Classical spins with Kitaev and Dzyaloshinskii–Moriya terms on the honeycomb lattice, with J₁, K₁, D₁ and J₂

The infinite honeycomb lattice consists of the integer points (x, y) with x − y not divisible by 3, with metric R² = x² + xy + y². Each site has a classical unit vector S in three dimensions, and each pair of class 1 has the energy J₁ S·S′ + K₁ S_γS′_γ + D₁ n·(S×S′) and each pair of class 2 has the energy J₂ S·S′. For the separation (x, y) from S to S′, n is the shortest integer vector along (x + y, −x, −y), and γ is the axis on which n vanishes.

class | R² | example | pairs per site
1 | 1 | (1,0) to (0,1) | 3/2
2 | 3 | (2,0) to (0,1) | 3

Bound the ground-state energy per site, E₀, for (J₁, K₁, D₁, J₂) = (−6, 1, 6, −2), (5, 6, −2, 3), (−1, 6, −1, 3) and (3, 1, 2, 1).

Decimal bounds, including those on singular values, are rounded outwards (lower ones down, upper ones up). Gaps come from the printed bounds.

The Luttinger–Tisza method relaxes |S| = 1 on every site to ⟨|S|²⟩ = 1 on average. The energy is then a quadratic form in Fourier modes, so E₀ ≥ min λ(k), where λ is the lowest eigenvalue of Λ = ½ Σ M e^(ik·r), summed over the separations r from one sublattice to another, with M the matrix of a bond S·MS′. Here k·r = ux + vy, and the sublattices are those of (0,1) and (1,0). The nonzero upper entries are
Λ(1x,1x) = Λ(1y,1y) = Λ(1z,1z) = Λ(2x,2x) = Λ(2y,2y) = Λ(2z,2z) = J₂(cos(2u−v) + cos(u+v) + cos(u−2v))
Λ(1x,2x) = (1/2)J₁(e^(i(u−v)) + e^(iv) + e^(−iu)) + (1/2)K₁ e^(i(u−v))
Λ(1x,2y) = (1/2)D₁(e^(i(u−v)) − e^(iv))
Λ(1x,2z) = (1/2)D₁(e^(i(u−v)) − e^(−iu))
Λ(1y,2x) = −(1/2)D₁(e^(i(u−v)) − e^(iv))
Λ(1y,2y) = (1/2)J₁(e^(i(u−v)) + e^(iv) + e^(−iu)) + (1/2)K₁ e^(iv)
Λ(1y,2z) = (1/2)D₁(e^(iv) − e^(−iu))
Λ(1z,2x) = −(1/2)D₁(e^(i(u−v)) − e^(−iu))
Λ(1z,2y) = −(1/2)D₁(e^(iv) − e^(−iu))
Λ(1z,2z) = (1/2)J₁(e^(i(u−v)) + e^(iv) + e^(−iu)) + (1/2)K₁ e^(−iu)

Symmetric points of the zone, with some exact eigenvalues, are:
k₁ = (0°, 0°): (6J₂ − 3J₁ − K₁)/2 (×3), (3J₁ + K₁ + 6J₂)/2 (×3)
k₂ = (120°, 0°): (−K₁ − 3D₁ − 3J₂)/2, (K₁ − 3D₁ − 3J₂)/2, (−K₁ − 3J₂)/2, (K₁ − 3J₂)/2, (3D₁ − K₁ − 3J₂)/2, (K₁ + 3D₁ − 3J₂)/2
k₃ = (120°, 60°): (−J₁ − K₁ − 2J₂)/2, (J₁ + K₁ − 2J₂)/2, and four more

For (−6, 1, 6, −2), the largest singular value of M is at most 10.612 in class 1 and 2 in class 2, so term by term E₀ ≥ −(3/2)·10.612 − 3·2 ≥ −21.92.
In floating point, λ = −29/2, −13/2, −15/2 at the symmetric points. The least found is −16.0045, at k = (27.3°, 13.6°). A grid of N steps along each reciprocal period misses at most B(2π/N)²/8, where B sums bounds on Λ's second derivatives in those phases. With B = 164/9, the grids N = 8, 64, 8192 (refined only where needed, in interval arithmetic) have the least λ = −15.9902, −16.0036, −16.0045, and so prove E₀ ≥ −17.4, −16.026, −16.0046, in 0.6 s.
Coplanar spins at azimuth k·r + φ on the site at r (one φ for each sublattice), with k = (13.6°, −13.6°), φ = (0°, −1.3°), all at polar angle 90° (as whenever none is given), turning right-handedly about (0,1,−1) and averaged over a common phase, have energies per site, coupling by coupling, of (−8.4969, 0.4665, −2.9441, −5.0280) and E ≤ −16.0025. So −16.0046 ≤ E₀ ≤ −16.0025. Relative to the size of the upper bound, the gaps were 37% (terms) and 0.013% (Luttinger–Tisza).

For (5, 6, −2, 3), the largest singular value of M is at most 11.486 in class 1 and 3 in class 2, so term by term E₀ ≥ −(3/2)·11.486 − 3·3 ≥ −26.23.
Here λ = −3/2, −21/2, −9.7749 at the symmetric points. The least found is −21/2, at k₂. With B = 182/9, the grids N = 8, 64, 8192 have the least λ = −10.4660, −10.4999, −21/2, and so prove E₀ ≥ −12.1, −10.525, −10.5001, in 0.6 s.
Noncoplanar spins, optimized in the 8-site cell with periods (3,0), (−2,4) (directions not listed), have energies (−1.913082, −2.732957, −2.578859, −3) and E ≤ −10.2248. So −10.5001 ≤ E₀ ≤ −10.2248. The gaps were 157% (terms) and 2.7% (Luttinger–Tisza).

For (−1, 6, −1, 3), the largest singular value of M is at most 5.450 in class 1 and 3 in class 2, so term by term E₀ ≥ −(3/2)·5.450 − 3·3 ≥ −17.18.
Here λ = 15/2, −9, −15/2 at the symmetric points. The least found is −9, at k₂. With B = 140/9, the grids N = 8, 64, 8192 have the least λ = −8.7342, −8.9948, −9.0000, and so prove E₀ ≥ −9.94, −9.014, −9.0001.
Noncoplanar spins, optimized in the 6-site cell with periods (3,0), (0,3) (directions not listed), have energies (0.0018, −2.7384, −1.1547, −4.2260) and E ≤ −8.1173. So −9.0001 ≤ E₀ ≤ −8.1173. The gaps were 112% (terms) and 11% (Luttinger–Tisza).

For (3, 1, 2, 1), the largest singular value of M is 5 in class 1 and 1 in class 2, so term by term E₀ ≥ −(3/2)·5 − 3·1 = −21/2.
Here λ = −2, −5, −4.7016 at the symmetric points. The least found is −5.3987, at k = (83.3°, 0°). With B = 26/3, the grids N = 8, 64, 8192 have the least λ = −5.3682, −5.3979, −5.39868, and so prove E₀ ≥ −6.04, −5.4084, −5.3987, in 0.2 s. The eigenvector there is elliptical, with axis ratio 0.92 on the first sublattice.
Noncoplanar spins, optimized in the 26-site cell with periods (3,0), (−5,13) (directions not listed), have energies (−1.72125, −0.29088, −2.64079, −0.73158) and E ≤ −5.3845. So −5.3987 ≤ E₀ ≤ −5.3845. The gaps were 95% (terms) and 0.26% (Luttinger–Tisza).